Density-matrix bounds for maleimide (C₄H₃NO₂) as the C1–O1 bond stretches, (8e, 8o)

The model geometry is planar C2v, with these bond lengths in Å: C1–O1, C4–O2 1.20; C1–C2, C3–C4 1.49; C1–N, C4–N 1.38; C2–C3 1.33; C2–H1, C3–H2 1.07; N–H3 1.01. Angles: C4–N–C1 112°, O1–C1–N 126°, H1–C2–C1 122°. From there C1–O1 is set to r = 1, 1.2, 1.4, 1.7, 2, 2.4 and 3 Å, the pieces moving rigidly. At each point H is the Coulomb Hamiltonian of 8 electrons in the 8 natural orbitals of a ¹A′ CASSCF/6-31G solution, with 21 inner orbitals (20 a′, 1 a″) kept full. This finite model is defined by its integrals in double precision, and its lower bounds say nothing about the continuum.

Orbitals at 1.2 Å (Cs labels; main atomic weights):
1 (a′): σ(C1–O1); O1 2p 65%, C1 2p 24%
2 (a″): π(C1–O1); O1 2p 54%, C1 2p 32%
3 (a″): π(C3–C4, C4–O2); O2 2p 44%, C4 2p 25%, C3 2p 14%
4 (a″): π(C2–C3); C2 2p 36%, C3 2p 34%
5 (a″): mixed π; C2 2p 29%, C3 2p 27%, O2 2p 13%
6 (a″): π*(C–C, C–O); C4 2p 34%, C3 2p 24%, C2 2p 16%
7 (a″): π*(C–O, C–C, C–N); C1 2p 43%, O1 2p 20%, C4 2p 10%
8 (a′): σ*(C1–O1); C1 2p 26%, C1 2s 24%, O1 2p 24%, non-valence 11%

E(r) is H's lowest singlet eigenvalue, in millihartree (mEh) from −357.230 hartree. The correlation energy will mean its depth below the restricted Hartree–Fock solution of H that is reached from Φ, the closed-shell determinant of these orbitals with most weight in that state. How do the lower bounds hold up along this path, and do MP2 or coupled cluster fall below them?

Energy bounds are rounded outwards (lower ones down, upper ones up), and MP2, CCSD and CCSD(T) energies towards E. The bounds' gaps, and the percentages that follow, come from the printed numbers.

⟨H⟩ is linear in the one- and two-electron density matrices (the moments), so its minimum under conditions that every state obeys is a lower bound, here certified in interval arithmetic. The minimizing moments are called the optimum. With annihilators a, occupations n = a†a and their total N, ⟨B†B⟩ ≥ 0 for any linear combination B of monomials aa (D), a†a† (Q) or a†a (G). For aaa (T1) or a†aa (T2), the three-electron terms cancel in ⟨B†B + BB†⟩ ≥ 0. The moments are spin-invariant, and obey the sum rules ⟨X(N − 8)⟩ = ⟨XS_z⟩ = 0 for X = 1 or a†a.

Full CI gives the trial state Ψ (¹A′), which is numerically exact, so the gaps below are the lower bounds' own slack.
r | natural occupations | weight of Φ | correlation energy | E ≤
1 Å | 1.99 1.97 1.94 1.90 0.11 0.06 0.03 0.01 | 0.90 | 116 | −0.891
1.2 Å | 1.98 1.94 1.93 1.89 0.12 0.06 0.05 0.02 | 0.88 | 137 | −138.671
1.4 Å | 1.96 1.93 1.92 1.88 0.14 0.07 0.06 0.04 | 0.85 | 161 | −120.533
1.7 Å | 1.93 1.91 1.90 1.80 0.22 0.10 0.08 0.06 | 0.79 | 187 | −37.16
2 Å | 1.93 1.91 1.77 1.60 0.42 0.23 0.09 0.06 | 0.65 | 182 | 31.67
2.4 Å | 1.94 1.91 1.46 1.21 0.79 0.54 0.09 0.06 | 0.39 | 178 | 73.77
3 Å | 1.94 1.91 1.17 1.04 0.96 0.83 0.09 0.06 | 0.22 | 187 | 86.058

Lower bounds, with each gap as a share of the correlation energy:
r | DQ | DQG | DQG+T1 | DQG+T1+T2
1 Å | −325 (279%) | −4.51 (3.1%) | −1.772 (0.76%) | −0.949 (0.050%)
1.2 Å | −1006 (633%) | −144.58 (4.3%) | −140.358 (1.2%) | −138.874 (0.15%)
1.4 Å | −1314 (741%) | −129.88 (5.8%) | −123.64 (1.9%) | −121.157 (0.39%)
1.7 Å | −1427 (743%) | −53.84 (8.9%) | −43.48 (3.4%) | −39.22 (1.1%)
2 Å | −1405 (789%) | 8.7 (13%) | 22.59 (5.0%) | 28.06 (2.0%)
2.4 Å | −1342 (795%) | 51.6 (12%) | 66.65 (4.0%) | 71.34 (1.4%)
3 Å | −1275 (728%) | 69.86 (8.7%) | 81.94 (2.2%) | 85.081 (0.52%)
mean seconds | 0.2 | 0.4 | 0.8 | 6.2

Next is the DQG optimum, uncertified. An eigenvalue is the least value of a condition's mean square over B with coefficients of norm 1 (– if above −10⁻⁵).
r | DQG gap | largest difference from Ψ's occupations | T1 eigenvalue | T2 eigenvalue | gap closed by T1
1 Å | 3.619 | 0.0066 | −0.0082 | −0.014 | 76%
1.2 Å | 5.909 | 0.014 | −0.010 | −0.018 | 71%
1.4 Å | 9.347 | 0.027 | −0.011 | −0.019 | 67%
1.7 Å | 16.68 | 0.042 | −0.017 | −0.026 | 62%
2 Å | 22.97 | 0.018 | −0.031 | −0.044 | 60%
2.4 Å | 22.17 | 0.079 | −0.059 | −0.088 | 68%
3 Å | 16.198 | 0.10 | −0.060 | −0.10 | 75%

At 1.2 Å, Ψ has the leading weights |22220000⟩ 0.880, |22202000⟩ 0.026, |22111100⟩ 0.020 (digits are occupations of that point's natural orbitals, in order). The DQG optimum violates T2, for example on orbitals 5 [mixed π], 6 [π*(C–C, C–O)] and 7 [π*(C–O, C–C, C–N)]. Take B₁ = a†₆↓a₇↑a₅↑ and B₂ = a†₆↓a₆↑a₅↑ (braces are anticommutators).
rounded mean of | Ψ | DQG
{B₁†, B₁} = n₅↑(1−n₆↓)n₇↑ + (1−n₅↑)n₆↓(1−n₇↑) = n₆↓ − n₅↑n₆↓ + n₅↑n₇↑ − n₆↓n₇↑ | 0.0108 | 0.0049
{B₂†, B₂} = n₅↑n₆↑(1−n₆↓) + (1−n₅↑)(1−n₆↑)n₆↓ | 0.0038 | −0.0006
{B₁†, B₂} = [n₅↑(1−n₆↓) − (1−n₅↑)n₆↓]a†₇↑a₆↑ = (n₅↑ − n₆↓)a†₇↑a₆↑ | 0.0028 | 0.0035
The last column's −0.0006 for B₂ is already impossible, and the cross term makes it worse. For B = B₁ − 2B₂, ⟨B†B + BB†⟩ = 0.0049 − 4×0.0006 − 4×0.0035 = −0.0115, against 0.0148 in Ψ. Alone, this 2×2 block gives E ≥ −144.54, closing 0.7% of the gap.

That optimum also violates T1, for example on orbitals 2 [π(C1–O1)], 5 [mixed π], 6 [π*(C–C, C–O)] and 7 [π*(C–O, C–C, C–N)]. Take B₁ = a₆↑a₅↑a₂↑ and B₂ = a₇↑a₅↑a₂↑.
rounded mean of | Ψ | DQG
{B₁†, B₁} = n₂↑n₅↑n₆↑ + (1−n₂↑)(1−n₅↑)(1−n₆↑) = 1 − n₂↑ − n₅↑ − n₆↑ + n₂↑n₅↑ + n₂↑n₆↑ + n₅↑n₆↑ | 0.0162 | 0.0089
{B₂†, B₂} = n₂↑n₅↑n₇↑ + (1−n₂↑)(1−n₅↑)(1−n₇↑) | 0.0034 | 0.0000
{B₁†, B₂} = [n₂↑n₅↑ − (1−n₂↑)(1−n₅↑)]a†₆↑a₇↑ = −(1 − n₂↑ − n₅↑)a†₆↑a₇↑ | −0.0043 | −0.0052
In the last column B₂ has a mean square of about zero, which by Cauchy–Schwarz leaves no room for such a cross term. For B = B₁ + 2B₂, ⟨B†B + BB†⟩ = 0.0089 + 4×0.0000 − 4×0.0052 = −0.0119, against 0.0126 in Ψ. Alone, this 2×2 block gives E ≥ −144.56, closing 0.3% of the gap.

At 2 Å, where the DQG gap is largest in mEh, Ψ has the leading weights |22220000⟩ 0.655, |22202000⟩ 0.114, |22111100⟩ 0.057. The DQG optimum violates T1, for example on orbitals 3 [σ(C1–O1)], 4 [π(C1–O1)] and 6 [σ*(C1–O1)]. Take B₁ = a₆↑a₄↑a₃↓ and B₂ = a₆↑a₄↓a₃↑.
rounded mean of | Ψ | DQG
{B₁†, B₁} = n₃↓n₄↑n₆↑ + (1−n₃↓)(1−n₄↑)(1−n₆↑) = 1 − n₃↓ − n₄↑ − n₆↑ + n₃↓n₄↑ + n₃↓n₆↑ + n₄↑n₆↑ | 0.040 | 0.048
{B₂†, B₂} = n₃↑n₄↓n₆↑ + (1−n₃↑)(1−n₄↓)(1−n₆↑) | 0.028 | 0.007
{B₁†, B₂} = [n₆↑ + (1−n₆↑)]a†₃↓a†₄↑a₄↓a₃↑ = a†₃↓a†₄↑a₄↓a₃↑ | −0.031 | −0.036
In the last column the cross term's size exceeds the Cauchy–Schwarz limit √(0.048×0.007) = 0.018. For B = B₁ + B₂, ⟨B†B + BB†⟩ = 0.048 + 0.007 − 2×0.036 = −0.017, against 0.006 in Ψ. Alone, this 2×2 block gives E ≥ 9.4, closing 3.0% of the gap.

That optimum also violates T2, for example on orbitals 3 [σ(C1–O1)], 5 [π*(C1–O1)] and 6 [σ*(C1–O1)]. For B = a†₅↓a₆↑a₃↑, {B†, B} = n₃↑(1−n₅↓)n₆↑ + (1−n₃↑)n₅↓(1−n₆↑) = n₅↓ − n₃↑n₅↓ + n₃↑n₆↑ − n₅↓n₆↑ has the mean 0.004 in Ψ, but −0.012 in that optimum. Alone, this inequality gives E ≥ 9.0, closing 1.3% of the gap.

At 3 Å, Ψ has the leading weights |22220000⟩ 0.223, |22111100⟩ 0.212, |22202000⟩ 0.196. The DQG optimum violates T2, for example on orbitals 3 [σ(C1–O1)], 4 [π(C1–O1)], 5 [π*(C1–O1)] and 6 [σ*(C1–O1)]. Take B₁ = a†₄↓a₅↑a₃↑ and B₂ = a†₃↓a₆↑a₃↑.
rounded mean of | Ψ | DQG
{B₁†, B₁} = n₃↑(1−n₄↓)n₅↑ + (1−n₃↑)n₄↓(1−n₅↑) = n₄↓ − n₃↑n₄↓ + n₃↑n₅↑ − n₄↓n₅↑ | 0.369 | 0.464
{B₂†, B₂} = n₃↑(1−n₃↓)n₆↑ + (1−n₃↑)n₃↓(1−n₆↑) | 0.157 | 0.027
{B₁†, B₂} = −[n₃↑ + (1−n₃↑)]a†₃↓a†₅↑a₆↑a₄↓ = −a†₃↓a†₅↑a₆↑a₄↓ | −0.234 | −0.187
In the last column the cross term's size exceeds the Cauchy–Schwarz limit √(0.464×0.027) = 0.112. For B = B₁ + 2B₂, ⟨B†B + BB†⟩ = 0.464 + 4×0.027 − 4×0.187 = −0.176, against 0.061 in Ψ. Alone, this 2×2 block, the better of two tried, gives E ≥ 70.19, closing 2.0% of the gap.

MP2, CCSD (iterated from the CISD amplitudes) and CCSD(T) are floating-point values for the same H, on the restricted Hartree–Fock solution that Φ relaxes to. A value below a lower bound is marked with the first rung that shows it. A – means that the method was not run, the reference being too poor, or did not converge. A ? means that the printed bounds do not decide. Unmarked values lie above E.
r | HOMO–LUMO gap (hartree) | MP2 | CCSD | CCSD(T)
1 Å | 0.54 | 36.2 | −0.40 | −0.720
1.2 Å | 0.51 | −98.4 | −137.64 | −138.26
1.4 Å | 0.48 | −76.8 | −118.0 | −119.58
1.7 Å | 0.41 | 39.6 | −28.1 | −36.62
2 Å | 0.42 | 153.9 | 47.6 | 30.21 ?
2.4 Å | 0.41 | 207.1 | 89.3 | 70.9 < DQG+T1+T2
3 Å | 0.40 | 232.7 | – | –
CCSD(T) is below this H's exact energy at 2.4 Å, by at least 71.34 − 70.9 = 0.44 mEh (0.25% of the correlation energy).

One point's lower bound and another's upper bound enclose E(3 Å) − E(1.2 Å), which the trial energies put at 224.729.
conditions | at least | at most | width over that
DQG | 69.86 − (−138.671) = 208.531 | 86.058 − (−144.58) = 230.638 | 9.8%
DQG+T1 | 81.94 − (−138.671) = 220.611 | 86.058 − (−140.358) = 226.416 | 2.6%
DQG+T1+T2 | 85.081 − (−138.671) = 223.752 | 86.058 − (−138.874) = 224.932 | 0.53%
DQG proves that 1.2 Å is the lowest of these points in this orbital space, whereas DQ cannot rule out 1 Å, 1.4 Å, 1.7 Å, 2 Å, 2.4 Å or 3 Å.